Closed-walk bounds for the Γ-matrix Kitaev model on a partly diamond-decorated square-octagon lattice, K = (1, 1, 1)

Spins 3/2, each with five anticommuting Hermitian matrices Γ that square to 1, sit on the infinite square-octagon lattice with each bond of one kind replaced by a bonded pair of sites, each joined to both its ends. Its 2D cell has twelve sites (A1 to A4, B1 to B8), and A3(0,−1) is A3 shifted by (0,−1) cells. Each cell's 22 bonds form three symmetry classes:
class 1, K₁ = 1: A1–B1, A1–B2, A1–B4, A1–B6, A2–B1, A2–B3, A2–B4, A2–B7, A3–B3, A3–B5, A3–B7, A3–B8, A4–B2, A4–B5, A4–B6, A4–B8 (making 12-site groups)
class 2, K₂ = 1: B1–B4, B2–B6, B3–B7, B5–B8 (making dimers)
class 3, K₃ = 1: A1–A3(0,−1), A2–A4(1,0) (original bonds, making dimers)
A site uses a different Γ for each of its bonds in H = Σ K ΓᵢΓⱼ. Bound the ground-state energy per site, e, without assuming a flux sector.

Bounds are rounded outwards (lower ones down, upper ones up). Gaps come from the printed bounds.

Kitaev's mapping turns H into free Majorana fermions with conserved bond signs uᵢⱼ = −uⱼᵢ = ±1. For the best signs, e = −⟨|ε|⟩/2, averaged over the eigenvalues ε of Mᵢⱼ = iKuᵢⱼ. Row sums show |ε| ≤ 5. The moments μₙ = ⟨εⁿ⟩ count closed walks, and odd loops cancel against their reverses. Let w₁ be the mean product of iu around these loops, from −1 (π flux) to 1:
w₁: A1–B1–A2–B4, four squares a cell
With ΣK² = 5 at A1 and 3 at B1,
  μ₂ = 11/3
  μ₄ = 25 + (8/3)w₁
  μ₆ = 599/3 + 44w₁
  μ₈ = 5155/3 + 576w₁ + 32v
where −1 ≤ v ≤ 1 averages the 20 further loops a cell that 8 steps can trace.

Cauchy–Schwarz gives e ≥ −√μ₂/2 ≥ −0.9575. An even polynomial that touches t = |ε| from above at 1 and 5/2 uses more:
  1475 + 2211t² − 272t⁴ + 16t⁶ − 3430t = (t − 1)²(2t − 5)²(59 + 28t + 4t²) ≥ 0.
Averaging gives 3430⟨|ε|⟩ ≤ 17930/3 − (64/3)w₁, which is at most 5998, at w₁ = −1. So e ≥ −2999/3430 > −0.8744.

For a trial sector, take u = 1 along each bond as listed, but −1 on A1–B6, A2–B3, A2–B4 and A3–B8, repeated in every cell. Then w₁ = −1, and this sector has μ₄ = 67/3 and μ₆ = 467/3. Hölder's inequality gives e ≤ −√(μ₂³/μ₄)/2 ≤ −0.7428, and polynomials under |ε| of degree 8, 12 and 60 give −0.8052, −0.8238 and −0.8496. An uncertified band sum is −0.8496.

Any even polynomial above |ε| on [0, 5] bounds e from below once every loop is given its worst flux. A linear program picks one of each degree, and Sturm's theorem checks it. The last two columns describe the uncertified optimum, and like the gap they use the loop relations.
degree | loop types | e ≥ | with loop relations | relative gap to −0.8496 | touches at t | w₁
2 | 0 | −0.9575 | −0.9575 | 13% | 1.9 | –
4 | 1 | −0.9321 | −0.9321 | 9.7% | 1.8, 5.0 | −1
6 | 1 | −0.8706 | −0.8706 | 2.5% | 1.1, 2.7 | −1
8 | 6 | −0.8706 | −0.8679 | 2.2% | 1.0, 2.6, 5.0 | −1
10 | 19 | −0.8650 | −0.8544 | 0.56% | 0.7, 2.0, 2.8 | −0.98
12 | 29 | −0.8650 | −0.8536 | 0.47% | 0.7, 2.0, 2.8, 5.0 | −1
14 | 53 | −0.8650 | −0.8508 | 0.14% | 0.6, 1.8, 2.6, 2.9 | −0.99
The 716 loop relations at degree 14 are among the linear inequalities that follow when two loops' signs fix that of a third.

The best lower bound is the table's entry for degree 14 with loop relations, from a separate polynomial that isn't printed. So −0.8508 ≤ e ≤ −0.8496. At degree 14 with the loop relations, w₁ ≥ −0.86 would force e ≥ −0.8494, so over 93% of those squares have π flux.